The magnetization curve of the spin-(1, ½) Heisenberg two-leg ladder

Each cell n ∈ ℤ has spins aₙ and bₙ of lengths 1 and ½ (ħ = 1), and

H = H₀ − h Sᶻ_total, with H₀ = Σₙ [aₙ·aₙ₊₁ + bₙ·bₙ₊₁ + 0.25 aₙ·bₙ].

Bound M, the ground state's Sᶻ per cell, for h ≥ 0.

Bounds on energies, M and h are rounded outwards (lower ones down, upper ones up). Widths come from the printed bounds.

Let e(h) be the ground-state energy per cell. At h = 2.4, the translates of

K = 0.5 a₁·a₂ + 0.5 a₂·a₃ + b₁·b₂ + 0.25 a₂·b₂ − 0.5 aᶻ₁ − 1.4 aᶻ₂ − 0.5 aᶻ₃ − 0.75 bᶻ₁ − 1.65 bᶻ₂

add up to H. The lowest sectors of K begin at −2.761 for total Sᶻ = 0 (26 states), −2.934 for 1 (22), −2.9532 for 2 (13) and −2.819 for 3 (5). So e(2.4) ≥ −2.954.

Below, L ≤ e comes in the same way from clusters of up to nine spins, with optimized weights. These are separate certificates, which are not printed, and L(2.4) = −2.856 improves on the bound from K. A matrix-product state with ⟨H₀⟩ ≤ ε and magnetization m (both rounded safely) gives e ≤ U = ε − hm, rounded up. Reversing all spins shows that M ≥ 0 for h > 0. A ground state at h is a trial state at h′, so (h′ − h)M ≤ U(h) − L(h′), and the best h′ on each side gives the last column. A cluster certificate proves M = 1.5 for h > 4.142.

h | ε | m | U | L | proved M
0 | −1.8947 | 0 | −1.8947 | −1.977 | within ±0.20
0.4 | −1.8757 | 0.0844 | −1.9094 | −1.993 | 0 to 0.31
0.8 | −1.7988 | 0.2115 | −1.968 | −2.049 | 0 to 0.44
1.2 | −1.658 | 0.3519 | −2.0802 | −2.154 | 0.10 to 0.59
1.6 | −1.4373 | 0.5091 | −2.2518 | −2.318 | 0.25 to 0.74
2 | −1.102 | 0.6946 | −2.4912 | −2.547 | 0.43 to 0.92
2.4 | −0.6672 | 0.8928 | −2.8099 | −2.856 | 0.65 to 1.06
2.8 | −0.3053 | 1.0326 | −3.1965 | −3.231 | 0.85 to 1.18
3.2 | 0.034 | 1.1459 | −3.6328 | −3.668 | 1.00 to 1.26
3.6 | 0.3914 | 1.251 | −4.1122 | −4.135 | 1.11 to 1.36
4 | 0.8797 | 1.379 | −4.6363 | −4.654 | 1.25 to 1.48
4.4 | 1.375 | 1.5 | −5.225 | −5.225 | 1.5

The trial magnetization rises at every step of this grid until it saturates.

At h = 2, the rows 1.6 and 2.4 give (−2.318 + 2.4912)/0.4 ≤ M ≤ (−2.4912 + 2.856)/0.4. That interval depends on the cluster (a run of sites in the order a₁, b₁, a₂, …) as follows. The row a₁…a₃ beats the −2.954 of K on the same cluster, because K has simple weights in place of the optimal ones.

best of up to three clusters of each length, by the sum of both L | L(1.6) | L(2.4) | M(2) | width, as a part of saturation | time
a₁…b₂ | −2.767 | −3.096 | 0 to 1.5 | 100% | 0.04 s
a₁…a₃ | −2.524 | −2.951 | 0 to 1.15 | 77% | 0.06 s
a₁…b₃ | −2.447 | −2.945 | 0.11 to 1.14 | 69% | 0.08 s
a₁…a₄ | −2.381 | −2.871 | 0.27 to 0.95 | 45% | 0.6 s
a₁…b₄ | −2.348 | −2.87 | 0.35 to 0.95 | 40% | 1 s
first table (up to 9 spins) | −2.318 | −2.856 | 0.43 to 0.92 | 33% | 4 s

The rounded table can't prove an exactly flat plateau, but it limits how wide one can be. A state of magnetization M has ⟨H₀⟩ ≥ L + hM for every row of the first table. To be a ground state it must lie at or below every trial energy, which is possible only between the fields listed here for chosen values of M.

M | ⟨H₀⟩ ≥ | lowest h | highest h
0 | −1.977 | 0 | (−1.7988 + 1.977)/0.2115 ≤ 0.85
1/2 | −1.518 | (−1.518 + 1.7988)/(0.5 − 0.2115) ≥ 0.97 | (−1.102 + 1.518)/(0.6946 − 0.5) ≤ 2.14
1 | −0.431 | (−0.431 + 0.6672)/(1 − 0.8928) ≥ 2.20 | (0.034 + 0.431)/(1.1459 − 1) ≤ 3.19